Quantum Max Cut on a graph with 6 vertices and 7 edges, with weights

On 6 qubits, hᵢⱼ = (1 − SWAPᵢⱼ)/2 projects on a singlet. Bound the top eigenvalue λ of Σ w hᵢⱼ over the 7 edges:
w = 3 on 2–3, 2–5, 2–6, 4–5
w = 2 on 1–2, 2–4
w = 1 on 5–6

Bounds are rounded outwards (lower ones down, upper ones up). Percentages come from the printed bounds, and the share of λ that the matching achieves is rounded down.

Any state's score bounds λ from below. A maximum cut, {1,3,5,6} | {2,4}, misses 2–4, 5–6, and scores 14/2 as a product state. Singlets on the matching 2–6, 4–5 leave 1/4 on the other edges, and score 6 + 11/4 = 8.75.

From above, a star of d edges has Σh ≤ (d+1)/2, so the positive parts of 2⟨h⟩ − 1 form a fractional matching. Its dual, yᵢ + yⱼ ≥ w with y = 3 on {2}, 2 on {4} and 1 on {5} (0 elsewhere), gives λ ≤ (17 + 6)/2 = 11.5.

Squares of Hermitian operators are nonnegative, and expand by h² = h and {hᵢⱼ, hᵢₖ} = (hᵢⱼ + hᵢₖ − hⱼₖ)/2.
  (5 − 2(h₁₂ + h₂₆) − 3h₂₃)² = 25 − 11(h₁₂ + h₂₆) − 15h₂₃ − 3(h₁₃ + h₃₆) − 2h₁₆, weight 15
  (7 − 2h₁₂ − 4(h₂₃ + h₂₆))² = 49 − 16h₁₂ − 28(h₂₃ + h₂₆) − 4(h₁₃ + h₁₆) − 8h₃₆, weight 6
  (9 − 3h₁₂ − 5(h₂₃ + h₂₆) − h₂₅)² = 81 − 28.5h₁₂ − 42.5(h₂₃ + h₂₆) − 10.5h₂₅ − 7.5(h₁₃ + h₁₆) − 1.5h₁₅ − 2.5(h₃₅ + h₅₆) − 12.5h₃₆, weight 12
  (7 − 3(h₂₅ + h₅₆) − 5h₄₅)² = 49 − 21(h₂₅ + h₅₆) − 30h₄₅ − 7.5(h₂₄ + h₄₆) − 4.5h₂₆, weight 13
  (3 − 2(h₂₄ + h₂₅ + h₄₅))² = 9 − 6(h₂₄ + h₂₅ + h₄₅), weight 84
The weighted sum is ≥ 0, with constant 15×25 + 6×49 + 12×81 + 13×49 + 84×9 = 3034. Dropping non-edges, each coefficient of −h should reach 301w:
  1–2: 15×11 + 6×16 + 12×28.5 = 603
  2–3: 15×15 + 6×28 + 12×42.5 = 903
  2–4: 13×7.5 + 84×6 = 601.5, short by 0.5
  2–5: 12×10.5 + 13×21 + 84×6 = 903
  2–6: 15×11 + 6×28 + 12×42.5 + 13×4.5 = 901.5, short by 1.5
  4–5: 13×30 + 84×6 = 894, short by 9
  5–6: 12×2.5 + 13×21 = 303
Since h ≤ 1, λ ≤ (3034 + 11)/301 < 10.1163.

Diagonalization certifies 9.91953 ≤ λ ≤ 9.91954. Measured from the lower end, the stars are 16% off and these squares 2.0%. At level k of a hierarchy, a semidefinite program finds the best sum of squares of degree-k polynomials in Paulis or swaps:
  Pauli level 1 (15 moments): λ ≤ 13.1222, 32% off
  swap level 1 (60 moments): λ ≤ 9.9308, 0.11% off
  Pauli level 2 (60 moments): λ ≤ 9.92038, 0.0086% off
  swap level 2 (75 moments, 0.3 s): λ ≤ 9.91954, <0.001% off

Uncertified ⟨h⟩ at swap level 1 (in brackets, the top eigenstate): 0.56 (0.56) on 1–2, 0.72 (0.72) on 2–3, 0.23 (0.24) on 2–4, 0.29 (0.27) on 2–5, 0.69 (0.69) on 2–6, 0.99 (0.99) on 4–5, 0.31 (0.31) on 5–6.

Total spin 3 scores 0. For each lower total spin S, the top eigenvalue, and its bound from swap level 1 with ⟨hS²⟩ = S(S+1)⟨h⟩ imposed:
  S = 2, irrep [5,1], dimension 6 − 1 = 5: 7.873; bound 7.874
  S = 1, irrep [4,2], dimension 15 − 6 = 9: 9.920; bound 9.925
  S = 0, irrep [3,3], dimension 20 − 15 = 5: x/2 ≈ 9.040, where x⁴ − 57x³ + 1199x² − 11019x + 37308 = 0; bound 9.041
Only S = 1 has a bound reaching λ.

By the printed squares alone, the matching achieves 8.75/10.1163 ≥ 86.4% of λ.